The transverse-field Ising model on a 12-site fragment of the triangular lattice, at Γ = 1.5

With Pauli matrices on 12 sites, H = C − Γ Σ Xᵢ and C = Σ J ZᵢZⱼ over 18 bonds:
J = 1 on 1–2, 1–5, 2–5, 2–6, 3–4, 3–7, 3–8, 4–8, 5–6, 6–7, 6–9, 7–8, 7–9, 9–10, 9–11, 10–11, 10–12, 11–12
Bound the lowest energy E₀.

Bounds are rounded outwards (lower ones down, upper ones up), and the values g(b) are rounded down before they are summed. Errors come from the printed bounds.

C is least, −10, in 6 configurations, such as {2,4,5,7,10,11} down, which frustrates 2–5, 3–8, 6–9, 10–11. So −10 − 12×1.5 = −28 ≤ E₀ ≤ −18, the energy with every X = 1. Give each site half of its bonds' energy, of size at most ½Σ|J|. Xᵢ anticommutes with that, so E₀ ≥ −3×√(1.5² + 1²) − 6×√(1.5² + 1.5²) − 3×√(1.5² + 2²) ≥ −25.637. That ignores frustration. Sharing out only 0.65C, and bounding the rest by C's minimum, E₀ ≥ −0.35×10 − 3×√(1.5² + 0.65²) − 6×√(1.5² + 0.975²) − 3×√(1.5² + 1.3²) ≥ −25.094.

No off-diagonal element is positive, so E₀ ≥ min Hψ/ψ over configurations, for any ψ > 0 (Barta). Take ψ = r^(C/2) with r = 0.771. If flipping site i raises C by 2bᵢ, then Hψ/ψ = Σ g(bᵢ) with g(b) = −b/2 − 1.5×0.771ᵇ, which is at least −2.531 at b = 4, −2.188 at 3, −1.892 at 2, −1.657 at 1, −1.5 at 0, −1.446 at −1, −1.524 at −2, −1.773 at −3, −2.245 at −4. The worst configuration at each value of C:
C | configurations | down spins of the worst | Hψ/ψ
−10 | 6 | {2,4,5,7,10,11} | g(4) + 5g(2) + 6g(1) ≥ −21.933
−8 | 72 | {2,4,5,7,10} | g(4) + g(3) + 3g(2) + 4g(1) + 2g(0) + g(−1) ≥ −21.469
−6 | 326 | {2,4,5,7,9} | g(4) + 4g(2) + 4g(1) + 2g(−1) + g(−2) ≥ −21.143
−4 | 696 | {2,3,5,9} | g(4) + g(3) + 2g(2) + 2g(1) + 2g(0) + 3g(−1) + g(−2) ≥ −20.679
−2 | 774 | {2,4,5,7} | g(4) + 3g(2) + 4g(1) + 2g(−2) + 2g(−3) ≥ −21.429
0 | 656 | {1,3,6} | g(4) + g(3) + g(2) + 2g(1) + 2g(0) + g(−1) + 2g(−2) + 2g(−3) ≥ −20.965
2 | 630 | {1,4,10,11} | 3g(2) + 2g(1) + g(0) + 4g(−1) + 2g(−4) ≥ −20.764
4 | 432 | {1,4,10} | g(3) + 2g(2) + g(0) + 5g(−1) + g(−2) + 2g(−4) ≥ −20.716
6 | 226 | {2,3,5…11} | 3g(2) + 6g(−1) + 3g(−4) ≥ −21.087
8 | 168 | {1,3} | g(3) + g(2) + g(0) + 3g(−1) + 2g(−2) + 2g(−3) + 2g(−4) ≥ −21.002
10 | 66 | {1,4} | 2g(2) + 4g(−1) + g(−2) + 2g(−3) + 3g(−4) ≥ −21.373
12 | 24 | {2} | g(3) + g(0) + g(−1) + 3g(−2) + 4g(−3) + 2g(−4) ≥ −21.288
14 | 18 | {1} | g(2) + 2g(−1) + 2g(−2) + 4g(−3) + 3g(−4) ≥ −21.659
18 | 2 | {} | 3g(−2) + 6g(−3) + 3g(−4) ≥ −21.945
So Barta's bound is E₀ ≥ −21.945.

The eigenvector certifies −20.25412 ≤ E₀ ≤ −20.25411. It has mean X ≈ 0.90, and weight ≈ 0.027 on the 6 minima of C. Optimized Barta and Rayleigh bounds, with sizes counted after symmetry, and errors from that upper end relative to the 2.25411 that it gains below −18:
  log ψ ∝ C (1 parameter): −21.930 (74%) and −20.183 (3.2%)
  a weight per bond (4 parameters): −21.155 (40%) and −20.207 (2.1%)
  + ZᵢZⱼ at distance 2 (6 parameters): −20.465 (9.4%) and −20.2497 (0.20%)
  + all ZᵢZⱼ (10 parameters): −20.392 (6.1%) and −20.2529 (0.054%)
  + any function of each bᵢ (13 parameters): −20.312 (2.6%) and −20.25384 (0.012%)
Minimizing ⟨H⟩ subject only to ⟨O†O⟩ ≥ 0 needs no enumeration. It gives −20.430 (7.8%; 33 moments) with O spanned by 1 and single Paulis, −20.430 (7.8%; 65 moments) with bond ZZ too and −20.2586 (0.20%; 310 moments, 0.6 s) with all bond strings.

The two simple lower bounds at other fields, each retuned, with wC shared out among the sites and the rest bounded by C's minimum:
Γ | w | anticommutation ≥ | r | Barta ≥ | E₀ ≤
0.25 | 0.1 | −12.52 | 0.49 | −11.05 | −10.28
1 | 0.45 | −20.07 | 0.707 | −17.00 | −15.12
3 | 1 | −40.43 | 0.8628 | −38.36 | −37.26
10 | 1 | −121.42 | 0.9528 | −120.82 | −120.42